Forces and potentials from energy bounds for ¹Σ⁺ and ³Σ⁺ in LiH₂³⁺ (line, R = 1.25 bohr)

Two electrons move in the continuum around fixed nuclei: Li, H(1) and H(2) lie on a line in that order, with spacing R, where R = 1.25. In atomic units Ĥ = h₁ + h₂ + 1/r₁₂, with h = −∇²/2 − 3/r_Li − 1/r_H(1) − 1/r_H(2). Energies omit the nuclear repulsion, 1/1.25 + 3/1.25 + 3/2.5 = 4.4. The point group is C∞v, of whose rotations about the z axis only multiples of 45° are used to sort the states. In each of the sectors ¹Σ⁺ (totally symmetric) and ³Σ⁺, the levels are E₀ ≤ E₁ ≤ …, with each multiplet counted once. What does an enclosure of E₀ prove about the exact state?

Bounds are rounded outwards (lower ones and ρ down, upper ones up), and the factor 2λ + 2c − s is rounded up. Relative widths come from the printed numbers.

Certified lower bounds on the levels of h include −5.723 (1σ), −3.018 (2σ), −1.915 (3σ) and −1.812 (4σ). Their sums bound the levels of Ĥ, as the repulsion is positive. Bazley's projection, 1/r₁₂ ≥ (Q r₁₂ Q)⁻¹ with Q spanned by the pairs of 37 orbitals, restores part of it:

sector | some low configurations without repulsion | Bazley's E₀ ≥ | Bazley's E₁ ≥
¹Σ⁺ | (1σ)² −11.446, 1σ 2σ −8.741, 1σ 3σ −7.638 | −9.882 | −8.003
³Σ⁺ | 1σ 2σ −8.741, 1σ 3σ −7.638, 1σ 4σ −7.535 | −8.099 | −7.088

A normalized ψ of K correlated Gaussians has λ = ⟨Ĥ⟩ and r = (Ĥ − λ)ψ. Even with half its kinetic energy, h is certified to stay above −11. So with T the electrons' kinetic energy and any s > 0, Ĥ + c ≥ (T + s)/2 for c = 22 + s/2. Given ρ ≤ E₁ and μ ≥ ⟨r|(Ĥ + c)⁻¹|r⟩, the weighted Temple inequality bounds λ − E₀ by ε = μ(ρ + c)/(ρ − λ). Where Bazley's bound on E₀ is closer, ε is the distance to that. The part χ of ψ orthogonal to the exact state lies above ρ and has ⟨χ|Ĥ − E₀|χ⟩ ≤ ε, so ‖χ‖² ≤ b = ε/(ρ − λ) and ⟨χ|T|χ⟩ ≤ τ = 2ε + (2λ + 2c − s)b. By hydrogen's inequality ⟨χ|1/r|χ⟩ ≤ ‖χ‖‖∇χ‖, its 1/r₁₂ is at most √(bτ), and its Σ1/r over both electrons twice that. For an operator A ≥ 0, √⟨A⟩ obeys the triangle inequality, so the exact mean lies between the two values (√⟨ψ|A|ψ⟩ ± √⟨χ|A|χ⟩)², once the larger is divided by 1 − b. Each step is rounded outwards, with μ covering the rounding of λ, and each ± has one more unit in its last digit for the rounding of the root before it.

¹Σ⁺ has ρ = −8.003, s = 5 and c = 24.5. Some smaller bases give:

K | λ | μ | ε | b | τ | √(T in ψ) ± √τ | exact T
32 | −9.74628 | 0.000917 | 0.00868 | 0.00498 | 0.140 | 2.677 ± 0.376 | [5.2, 9.4]
64 | −9.746622 | 8.25×10⁻⁵ | 0.000781 | 0.000448 | 0.0126 | 2.677 ± 0.114 | [6.5, 7.8]
128 | −9.7466520 | 5.43×10⁻⁶ | 0.0000514 | 2.95×10⁻⁵ | 0.000826 | 2.6765 ± 0.0289 | [7.00, 7.32]

At K = 256 (27 s), λ = −9.74665370 and μ = 7.44×10⁻⁷. Rounding up, ε = 0.00000704, b = 0.00000704/1.74365370 = 4.04×10⁻⁶, τ = 2·0.00000704 + 24.51·4.04×10⁻⁶ = 0.000114 and √(bτ) = 2.15×10⁻⁵.

A | mean in ψ | its root ± √(bound in χ) | exact mean | relative width
T | 7.16386 | 2.6765 ± 0.0108 | [7.10, 7.23] | 1.8%
1/r₁₂ | 1.536015 | 1.23936 ± 0.00465 | [1.524, 1.548] | 1.6%
Σ1/r_Li | 5.289640 | 2.29992 ± 0.00657 | [5.259, 5.320] | 1.2%
Σ1/r_H(1) | 1.738994 | 1.31871 ± 0.00657 | [1.721, 1.757] | 2.1%
Σ1/r_H(2) | 0.838610 | 0.91576 ± 0.00657 | [0.826, 0.851] | 3.0%

³Σ⁺ has ρ = −7.088, s = 5 and c = 24.5. Some smaller bases give:

K | λ | μ | ε | b | τ | √(T in ψ) ± √τ | exact T
32 | −8.0869 | 0.00323 | 0.0121 | 0.0122 | 0.364 | 2.429 ± 0.605 | [3.3, 9.4]
64 | −8.08826 | 0.000335 | 0.00584 | 0.00584 | 0.175 | 2.429 ± 0.420 | [4.0, 8.2]
128 | −8.088393 | 3.04×10⁻⁵ | 0.000530 | 0.000530 | 0.0159 | 2.429 ± 0.128 | [5.2, 6.6]

At K = 256 (27 s), λ = −8.0884029 and μ = 4.61×10⁻⁶. Rounding up, ε = 0.0000803, b = 0.0000803/1.0004029 = 8.03×10⁻⁵, τ = 2·0.0000803 + 27.83·8.03×10⁻⁵ = 0.00240 and √(bτ) = 0.000439.

A | mean in ψ | its root ± √(bound in χ) | exact mean | relative width
T | 5.90074 | 2.4291 ± 0.0491 | [5.66, 6.15] | 8.3%
1/r₁₂ | 0.61071 | 0.7815 ± 0.0211 | [0.578, 0.645] | 11%
Σ1/r_Li | 3.68587 | 1.9199 ± 0.0298 | [3.57, 3.81] | 6.5%
Σ1/r_H(1) | 2.16237 | 1.4705 ± 0.0298 | [2.07, 2.26] | 8.8%
Σ1/r_H(2) | 1.37986 | 1.1747 ± 0.0298 | [1.31, 1.46] | 11%

The total energy E is E₀ ∈ [λ − ε, λ] plus the centres' own 4.4. The virial theorem gives the force on a uniform stretch, −R dE/dR = E + ⟨T⟩:

state | E | E + ⟨T⟩ | dE/dR | the frame tends to
¹Σ⁺ | [−5.3467, −5.3466] | [1.7533, 1.8834] | [−1.51, −1.40] | expand
³Σ⁺ | [−3.6885, −3.6884] | [1.9715, 2.4616] | [−1.97, −1.57] | expand

The exact means are ordered as follows.
T: ³Σ⁺ < ¹Σ⁺
1/r₁₂: ³Σ⁺ < ¹Σ⁺
Σ1/r_Li: ³Σ⁺ < ¹Σ⁺
Σ1/r_H(1): ¹Σ⁺ < ³Σ⁺
Σ1/r_H(2): ¹Σ⁺ < ³Σ⁺